Be³⁺ in a spherical cavity with a screening cloud: local-energy bounds

In atomic units, H = −½∇² − 4/r + 4 − (16/27)r² acts in the 3D continuum region r < 1.5, with ψ = 0 at r = 1.5. The terms after the first two are the potential of a uniform cloud of charge −4 that fills the ball. Bound E, the second level with ℓ = 2, from both sides. Levels are counted within that sector.

Bounds, including intermediate ones, are rounded outwards (lower ones down, upper ones up). Gaps and shortfalls come from the printed numbers.

The terms 4 − (16/27)r² are at least 8/3. Removing the wall at r = 1.5 lowers every level, to the Coulomb level n = 2 + 2 = 4, so E ≥ −4²/(2·4²) + 8/3 ≥ 2.166. A share 0.22 of the kinetic energy holds −4/r above its level n = 3, −(8/9)/0.22. The other 0.78 sees the empty cavity, whose second level exceeds 18.38, so E ≥ 0.78·18.38 − (8/9)/0.22 + 8/3 ≥ 12.96. The tangent 4/r ≤ (9/8)/r² + 32/9 turns the empty cavity's Bessel order 5/2 into 2. That function's second positive zero exceeds 8.417, so E ≥ 8.417²/4.5 − 32/9 + 8/3 ≥ 14.85.

Put r = 1.5x and write the radial function as r² f(x). On 0 < x < 1,
  Hf = [−2x f″ − 12f′ − (24 − 36x + 12x³)f]/(9x).
The boundary condition is f(1) = 0. Any such f with one simple node and a bounded local energy e = Hf/f is the second eigenfunction of H − e, with eigenvalue 0, so E lies between the extremes of e. The node is put at x = 11/18. For e to stay finite, f needs f′(0) = −2f(0) (the cusp), f″(1) = −6f′(1) and f″(11/18) = −(108/11)f′(11/18).

The simplest choice is f = 78529 − 157058x − 250998x² + 864433x³ − 746802x⁴ + 211896x⁵ = (1 − x)(11 − 18x)(7139 + 4543x − 22523x² + 11772x³). Then e = (412860 − 157700x − 393008x² + 123092x³ + 90092x⁴ − 47088x⁵)/(21417 + 13629x − 67569x² + 35316x³), which is least at x = 1 and greatest at x = 0, so 9416/931 ≤ E ≤ 19.28.

Degree 6 allows:
  f = (1 − x)(11 − 18x)(363 + 231x − 1473x² + 1270x³ − 342x⁴) = 3993 − 7986x − 16368x² + 60845x³ − 67106x⁴ + 32778x⁵ − 6156x⁶,
  f′ = −7986 − 32736x + 182535x² − 268424x³ + 163890x⁴ − 36936x⁵,
  f″ = −32736 + 365070x − 805272x² + 655560x³ − 184680x⁴,
  9x·Hf = 793716x − 2815224x² + 2734188x³ + 618996x⁴ − 2193480x⁵ + 597612x⁶ + 583656x⁷ − 393336x⁸ + 73872x⁹,
  e = (24052 − 21900x − 14240x² + 17052x³ + 1788x⁴ − 5080x⁵ + 1368x⁶)/(1089 + 693x − 4419x² + 3810x³ − 1026x⁴).
Expand both polynomials in x^j(1 − x)^(6 − j):
j | numerator | denominator | ratio
0 | 24052 | 1089 | 22.09
1 | 122412 | 7227 | 16.94
2 | 237040 | 15381 | 15.41
3 | 222132 | 14844 | 14.96
4 | 109284 | 7155 | 15.27
5 | 27504 | 1701 | 16.17
6 | 3040 | 147 | 20.68
The denominators are positive, so f has no other zero and e is a weighted mean of the ratios. Rows 3 and 0 prove 14.96 ≤ E ≤ 22.09.

Degree 9 does better:
  f = (1 − x)(11 − 18x)(2057 + 1309x − 4541x² − 2166x³ + 4154x⁴ + 1769x⁵ − 3188x⁶ + 900x⁷) = 22627 − 45254x − 50886x² + 131425x³ + 26770x⁴ − 139995x⁵ − 11597x⁶ + 134194x⁷ − 83484x⁸ + 16200x⁹,
  f′ = −45254 − 101772x + 394275x² + 107080x³ − 699975x⁴ − 69582x⁵ + 939358x⁶ − 667872x⁷ + 145800x⁸,
  f″ = −101772 + 788550x + 321240x² − 2799900x³ − 347910x⁴ + 5636148x⁵ − 4675104x⁶ + 1166400x⁷,
  9x·Hf = 3325476x − 6716280x² − 7185060x³ + 18631368x⁴ + 6465036x⁵ − 28883184x⁶ + 13405284x⁷ + 4432140x⁸ − 3255060x⁹ − 1027128x¹⁰ + 1001808x¹¹ − 194400x¹²,
  e = (100772 + 62148x − 218784x² − 113904x³ + 253628x⁴ − 20204x⁵ − 62072x⁶ + 3724x⁷ + 12752x⁸ − 3600x⁹)/(6171 + 3927x − 13623x² − 6498x³ + 12462x⁴ + 5307x⁵ − 9564x⁶ + 2700x⁷).
Expand both polynomials in x^j(1 − x)^(9 − j):
j | numerator | denominator | ratio
0 | 100772 | 6171 | 16.330
1 | 969096 | 59466 | 16.297
2 | 3906192 | 239949 | 16.279
3 | 8559600 | 526461 | 16.259
4 | 11153300 | 684849 | 16.286
5 | 8929568 | 545778 | 16.361
6 | 4403008 | 267795 | 16.442
7 | 1297476 | 79029 | 16.418
8 | 210528 | 12852 | 16.381
9 | 14460 | 882 | 16.395
Rows 3 and 6, rounded outwards, prove 16.258 ≤ E ≤ 16.442. Subdivision sharpens that to 16.285 ≤ E ≤ 16.403, with e least near x = 0.28.

The next level in the sector is Δ ≈ 14.6 higher. Polynomials that share a numerical solution's node, near x = 0.6103, are fitted to flatten e about its energy. Checked exactly, they give:
degree | lower | upper | gap/Δ | seconds
7 | 16.22 | 16.44 | 0.015 | 0.01
9 | 16.3372 | 16.3434 | 4.2e-4 | 0.02
11 | 16.340119 | 16.340196 | 5.3e-6 | 0.03
13 | 16.3401552 | 16.3401563 | 7.5e-8 | 0.04

At E ≈ 16.34 the eigenfunction's series begins 1 − 2x − 2.25x² + 5.75x³ + 1.39x⁴ − 6.48x⁵, and f/22627 begins 1 − 2x − 2.25x² + 5.81x³ + 1.18x⁴ − 6.19x⁵. The printed f of degree 9 has ⟨r⟩ ≈ 0.8458, against 0.8462 for the eigenfunction (both uncertified). Its bounds are 0.0081 Δ apart, while its mean energy is only 3.6e-6 Δ below E (from unrounded values). With the node held at 11/18, the fit of degree 13 gives only 16.28 ≤ E ≤ 16.42, a gap of 0.0096 Δ. The comparison bounds fall short of the best upper bound by 0.97 Δ (free atom), 0.23 Δ (shared kinetic energy) and 0.10 Δ (inverse-square tangent).

Local-energy bounds on the lowest level at four values of ℓ:
ℓ | lower | upper
0 | −4.098 | −4.097
1 | 2.713 | 2.714
2 | 6.347 | 6.348
3 | 10.121 | 10.122
So E lies above the lowest levels of ℓ = 0, 1, 2 and 3.